Weighted clusters for a compass-type model on the simple cubic lattice with third-neighbour bonds, K = (−1, −0.2, −0.8)

Spins 1/2 with Pauli matrices σ = (X, Y, Z) sit on the infinite simple cubic lattice with third-neighbour bonds. Its 3D cell has one site (A), and A(1,0,0) is A shifted by (1,0,0) cells. Each cell's seven bonds form three symmetry classes:
class 1, K₁ = −1: x-bond A–A(1,0,0) (first neighbours, making chains)
class 2, K₂ = −0.2: y-bonds A–A(0,1,0), A–A(0,0,1) (first neighbours, making sheets)
class 3, K₃ = −0.8: z-bonds A–A(1,1,1), A–A(1,1,−1), A–A(1,−1,1), A–A(1,−1,−1) (third neighbours, making separate nets)
H = Σ K σᵞᵢσᵞⱼ counts each bond once. Here γ is the bond's own axis. Bound the ground-state energy per site, e.

Bounds are rounded outwards (lower ones down, upper ones up). Gaps and percentages come from the printed numbers.

Let k₁, k₂, k₃ be the means of ⟨σᵞσᵞ⟩ over each class. Then e = −k₁ − 0.4 k₂ − 3.2 k₃. A site's half of its bonds splits by axis into anticommuting sums, with norms (1, 0.4, 3.2) at A. Their squares add, so e ≥ −√(1² + 0.4² + 3.2²) ≥ −3.3764.

Any state bounds e from above. These repeat a unit along the given cell vectors, perhaps with commuting or disjoint gates on top, so that interval arithmetic can evaluate them on the infinite lattice.
optimized unit | repeated by | e ≤
one unentangled spin | (1,0,0) (0,1,0) (0,0,1) | −3.2 + 10⁻⁶
one spin with 7 commuting gates exp(−iθSᶻSᶻ), one a bond, in local axes | (1,0,0) (0,1,0) (0,0,1) | −3.2420
one 16-site cluster | (2,2,0) (2,−1,1) (1,−1,−2) | −3.2293
one 16-site cluster joined by four 4-site gates | (2,2,0) (2,−1,1) (1,−1,−2) | −3.2391

For Anderson's cluster bound, spread one cell's total couplings, −1 for k₁, −0.4 for k₂ and −3.2 for k₃, over the matching terms in a cluster, to make an operator W. Averaged over its symmetry copies, ⟨W⟩ = e in the ground state, so e ≥ λ for its lowest eigenvalue λ. The weights can be tuned, and other terms added with weights that cancel over equivalent places, since neither changes that average. These are five of 38 clusters tried with tuned weights, each the best trade-off of bound and simplicity in its size range, except IV, picked as a weaker contrast:
I, a square with two of its 40 neighbours: A, A(1,0,0), A(1,1,0), A(0,1,0), A(0,0,1), A(0,0,−1)
II, a square with four of its 41 neighbours: A, A(1,0,0), A(0,1,1), A(−1,0,0), A(0,1,0), A(0,0,1), A(1,1,1), A(−1,1,1)
III, a square with seven of its 41 neighbours: A, A(1,0,0), A(0,1,1), A(−1,0,0), A(0,−1,−1), A(0,1,0), A(0,0,1), A(1,1,0), A(−1,1,0), A(1,0,1), A(−1,0,1)
IV, A with six of its 14 neighbours and four further sites: A, A(1,0,0), A(−1,0,0), A(0,1,0), A(0,−1,0), A(0,0,1), A(0,0,−1), A(0,1,1), A(0,1,−1), A(0,−1,1), A(0,−1,−1)
V, a square with ten of its 44 neighbours: A, A(1,0,0), A(0,1,1), A(−1,1,1), A(0,1,0), A(0,0,1), A(−1,0,0), A(1,1,1), A(0,−1,−1), A(0,2,2), A(1,1,0), A(−1,1,0), A(1,0,1), A(−1,0,1)

The table has certified lower bounds on e, with the number of free weights in brackets. The gap is from a row's best bound to the best trial state's energy, relative to that energy's magnitude, 3.2420.
cluster | sites | bonds by class | equal weights | tuned weights | added pair terms | added four-site terms | gap | seconds
I | 6 | 2+4+2 | −3.7566 | −3.3682 (3) | −3.3682 (15) | −3.3682 (36) | 3.9% | 0.2
II | 8 | 4+4+4 | −3.2863 | none free | −3.2698 (6) | −3.2698 (15) | 0.86% | 0.5
III | 11 | 6+8+8 | −3.2947 | −3.2650 (5) | −3.2622 (33) | not run | 0.62% | 3
IV | 11 | 2+12+8 | −3.4867 | −3.3795 (1) | −3.3624 (9) | −3.3622 (81) | 3.7% | 3
V | 14 | 8+12+12 | −3.2782 | −3.2594 (4) | −3.2593 (33) | not run | 0.53% | 12
On V, tuned weights close 52% of the gap from −3.2782 and added pair terms 0.28%. The 8 sites of II beat the 11 of IV by 0.0924.

Number the sites of III from 1 to 11. Each row's terms share its weight evenly.
for | terms | equal weight | mean in a ground state of that W | tuned weight
k₁ | 1–2, 1–4 | −1/3 | 0.202 | −0.01
k₁ | 6–8, 6–9, 7–10, 7–11 | −2/3 | 0.159 | −0.99
k₂ | 1–6, 1–7 | −0.1 | 0.097 | −0.08
k₂ | 2–8, 2–10, 4–9, 4–11 | −0.2 | 0.044 | −0.16
k₂ | 3–6, 3–7 | −0.1 | 0.032 | −0.16
k₃ | 2–3, 3–4 | −0.8 | 0.976 | −0.05
k₃ | 2–5, 4–5 | −0.8 | 0.977 | 0
k₃ | 6–10, 6–11, 7–8, 7–9 | −1.6 | 0.960 | −3.15
Equal weights let k₃ be 0.960 on 6–10 but 0.977 on the equivalent 2–5. Tuning gives these two terms the weights −0.79 and 0, and both means become 0.978 in a mixture of the tuned W's lowest states. With these rounded weights, interval Cholesky factorization proves W ≥ −3.2656, so e ≥ −3.2656. The table's −3.2650 comes from a separate certificate, with the weights tuned to seven decimals.

That optimum still tells apart operators that the lattice makes equivalent. Added terms equalize the set below, the best of up to four tried, using three of the 28 further free weights.
added terms | mean beforehand | weight
Y₁Y₃ | 0.142 | 0.008
Y₁Y₅ | 0.000 | 0
Y₆Y₇ | 0.004 | −0.034
Y₈Y₁₀, Y₉Y₁₁ | 0.024 | 0.026
The eight earlier weights are now −0.001, −0.999, −0.092, −0.153, −0.155, −0.004, −0.003, −3.193. With this rounding, W ≥ −3.2638, so e ≥ −3.2638, a gain of 0.0018. The table's −3.2622 comes from a separate certificate, with all 33 free weights tuned to seven decimals.

The best lower bound is the table's entry for V with added pair terms, whose certificate isn't printed. So −3.2593 ≤ e ≤ −3.2420, which is 0.0420 to 0.0593 below the unentangled state's −3.2. Diagonalizing 15 sites with periods (3,0,0) (0,2,−1) (0,1,2) gives an uncertified −3.2456.
uncertified mean | optimum of cluster V | best trial state | difference × coefficient in e
k₁ | 0.1077 | 0.0776 | 0.0301
k₂ | 0.0318 | 0.0154 | 0.0066
k₃ | 0.9809 | 0.9870 | −0.0195
The last column adds up to 0.0172, which differs from cluster V's gap of 0.0173 owing to rounding.

Retuning cluster III, without added terms, at other values of K₂ gives these bounds, beside its uncertified means:
K₂ | e ≥ | k₁ | k₂ | k₃
−0.8 | −3.4114 | 0.16 | 0.19 | 0.92
−0.6 | −3.3449 | 0.14 | 0.14 | 0.95
−0.4 | −3.2960 | 0.12 | 0.10 | 0.97
0 | −3.2529 | 0.11 | 0.00 | 0.98
0.2 | −3.2650 | 0.11 | −0.05 | 0.98
0.6 | −3.3449 | 0.14 | −0.14 | 0.95
Used as a trial state at another K₂, the original ground state has energy e + (2k₂)(K₂ + 0.2), which can't be below that row's bound. Since e ≤ −3.2420, K₂ = 0 gives k₂ ≥ (−3.2529 + 3.2420)/0.4 ≥ −0.028 and K₂ = −0.6 gives k₂ ≤ (−3.3449 + 3.2420)/(−0.8) ≤ 0.129.